A Delsarte–Yudin test of an eigenspace embedding of the Johnson graph J(10, 3) as a ground state of 1/(r² + 1) on S³⁴

N = 120 classical particles lie on the unit sphere in ℝ³⁵, and r is the chord between two. The energy E sums 1/(r² + 1) over all 7140 pairs, and E₀ is its minimum. The candidate is the vertices of the Johnson graph J(10, 3), which is distance-regular with intersection array {21, 12, 5; 1, 4, 9}, projected on the eigenspace 3 of its adjacency matrix and normalized.

Bounds are rounded outwards (lower ones down, upper ones up). Unlike other decimals, differences from a bound (also as percentages) use its printed value.

A vertex has 21, 63, 35 others at graph distances 1, 2, 3. The eigenvalue equation for the inner products t_i at distance i reads 21t₁ = 3, 1 + 8t₁ + 12t₂ = 3t₁, 4t₁ + 12t₂ + 5t₃ = 3t₂, so they are 1/7, −1/7, 1/7. Their squares sum to 24/7 over all vertices, which confirms the dimension 120/(24/7) = 35.

With t = x·y = 1 − r²/2, a pair has f(t) = 1/(3 − 2t). The zonal polynomials of S³⁴ are P₁ = t, P₂ = (35t² − 1)/34, P₃ = (37t³ − 3t)/34, P₄ = (481t⁴ − 74t² + 1)/408, … Decimals are calculated from unrounded values, and then rounded.
t | partners n | f | P₂ | P₃ | P₄
−1/7 | 63 | 7/23 | −1/119 | 55/5831 | −31/40817
1/7 | 56 | 7/19 | −1/119 | −55/5831 | −31/40817
So E/N = ½ Σ n f = 17395/874. The candidate's structure factors S_k = 1 + Σ n P_k are S₁ = 0, S₂ = 0, S₃ = 888/833, S₄ = 312/343, so it's a 2-design. Any configuration's S_k are sums of squares, and for h = Σ c_k P_k,
2E/N = 120c₀ − h(1) + Σ n (f − h) + Σ_(k≥1) c_k S_k.
A bound needs h ≤ f and c₁, c₂, … ≥ 0.

Interpolating f at its own −1/7, −1/7, 1/7, 1/7 gives Newton coefficients 7/23, 98/529, 1372/10051, 19208/190969, and h = 322371/954845 + 0.2303589 P₁ + (139944/954845) P₂ + 0.09242649 P₃. It proves E₀/N ≥ 19.8534, and misses the candidate by (c₃S₃)/2 ≈ 0.0493.

In an ideal 3-design, the 119 partners would have Σt = −1, Σt² = 17/7, Σt³ = −1. Gauss quadrature puts them at the roots of 294t² + 119t − 5, that is at −0.4431, 0.0384, with weights 11.56, 107.44. Let h touch f nearby. The divided differences of f at −1/2, −1/2, 0, 0 are
order 0: 1/4, 1/4, 1/3, 1/3
order 1: 1/8, 1/6, 2/9
order 2: 1/12, 1/9
order 3: 1/18
Newton's products expand as
t + 1/2 = 1/2 + P₁
(t + 1/2)² = 39/140 + P₁ + (34/35) P₂
(t + 1/2)²t = 1/35 + (49/148) P₁ + (34/35) P₂ + (34/37) P₃
So h = 85/252 + (151/666) P₁ + (17/126) P₂ + (17/333) P₃. The slack f − h = (1/18)(t + 1/2)²t²/(3/2 − t) is nonnegative on [−1, 1). Hence E₀/N ≥ (120c₀ − h(1))/2 = (120 × 85/252 − 3/4)/2, and
19.8630 ≤ E₀/N ≤ 19.9028.

These bounds differ by 0.0398, which is 21% of the 0.192 saved over random positions. Of the slack, 7.0% comes from t = −1/7, 24.4% from t = 1/7 and 68.6% from S₃.

Lower degrees give 19.72 (degree 1, contacts at −0.008) and 19.830 (degree 2, contacts at −1, 0.012).